Relaxation rate of a birth–death process with saturating self-activation

A count n = 0, 1, 2, … rises by one at rate b(n) = 12 + 16n/(n + 1) (inflow + saturating self-activation) and falls by one at rate d(n) = 0.02n(n − 1)(n − 2) + 16n/(n + 5) (three-body loss + Michaelis–Menten removal). Bound the generator's gap Δ, with no cut-off on n.

Bounds are rounded outwards (lower ones down, upper ones up), and the constant B in Hardy's inequality is rounded up. Percentages come from the printed bounds.

For any observable f, the differences f(n+1) − f(n) decay under a tridiagonal matrix whose row n is −d(n), a(n) = b(n) + d(n+1), −b(n+1). Constants drop out, so its lowest level is Δ. A positive trial vector with successive ratios v(n) gives Chen's Barta-type bound Δ ≥ inf κ(n), κ = a(n) − d(n)/v(n−1) − b(n+1)v(n).
With v = 1, κ = (3n⁶ + 39n⁵ + 153n⁴ + 141n³ + 3044n² + 3020n − 16000)/[50(n + 5)(n + 6)(n + 1)(n + 2)], and runs −16/3, −16/21, 0.215, 0.671, 1.08, 1.55, …. Its least value is at n = 0, and gives no bound.

From π(n+1)/π(n) = b(n)/d(n+1), the equilibrium π runs 0.000031, 0.00014, 0.00061, 0.0022, 0.0071, 0.0191, 0.0436, 0.0828, 0.1300, 0.1674, 0.1763, 0.1519, 0.1075, 0.0627, 0.0304, 0.0123, 0.0042, …, with median 10. Hardy's inequality gives Δ ≥ 1/(4B), where B is the largest product of a tail's probability and the resistance Σ1/(πb) between it and the median. From the unrounded π, the largest on each side are 0.156 × 0.984 for n ≤ 7 and 0.219 × 0.460 for n ≥ 12. So Δ ≥ 1/(4 × 0.154) ≥ 1.62.

To force κ ≥ x, take p(n) = b(n+1)v(n) from the pivots p(n) = a(n) − x − b(n)d(n)/p(n−1). Long values of b, d and a are shown to five digits, but used unrounded:
n | b | d | a | p at x = 4.5, rounded down | at 4.6, up
0 | 12 | 0 | 44/3 | 10.16 | 10.07
1 | 20 | 8/3 | 172/7 | 14.82 | 14.68
2 | 68/3 | 32/7 | 2159/75 | 17.29 | 17.13
3 | 24 | 6.12 | 7108/225 | 18.59 | 18.42
4 | 24.8 | 1708/225 | 34 | 19.37 | 19.18
5 | 76/3 | 9.2 | 6016/165 | 19.92 | 19.71
6 | 180/7 | 612/55 | 4121/105 | 20.38 | 20.14
7 | 26 | 203/15 | 42.566 | 20.8 | 20.5
8 | 236/9 | 5384/325 | 46.588 | 21.2 | 20.8
9 | 26.4 | 3564/175 | 772/15 | 21.6 | 21.02
10 | 292/11 | 376/15 | 3154/55 | 22.03 | 21.09
11 | 80/3 | 30.8 | 64.361 | 22.57 | 20.82
12 | 348/13 | 3204/85 | 72.645 | 23.43 | 19.58
13 | 188/7 | 45.876 | 82.327 | 25.24 | 14.81
14 | 404/15 | 55.469 | 1403/15 | 29.84 | −11.94
15 | 27 | 66.6 | 106.39 | – | –
As p(14) ≥ b(15), continue with v = 1. Then κ(15 + j) − 4.5 ≥ (3j⁶ + 309j⁵ + 12978j⁴ + 282921j³ + 3350189j² + 20167940j + 47019200)/[50(j + 17)(j + 16)(j + 20)(j + 21)] ≥ 0, so Δ ≥ 4.5. The pivot −11.94 shows that a finite block has a level at or below 4.6, so Δ ≤ 4.6.

The same two tests, with x optimized:
pivots kept | tail v | Δ ≥ | Δ ≤ | width over the best upper bound | seconds
3 | 1 | none | 9.31 | – | 0.3
6 | 1 | 1.31 | 7.49 | 136% | 0.3
9 | 1 | 2.85 | 6.22 | 74% | 0.3
11 | 1 | 3.85 | 5.38 | 34% | 0.3
14 | 1 | 4.482 | 4.67 | 4.1% | 0.3
17 | 1 | 4.5338 | 4.5391 | 0.12% | 0.3
20 | 1 | 4.53483 | 4.53487 | <0.001% | 0.3

So 4.53483 ≤ Δ ≤ 4.53487, a width of under 0.001% of the upper bound. Hardy reaches 36% of that bound. The test function n has ⟨b⟩/Var n ≈ 26.4/5.15, about 1.13 times that bound (uncertified).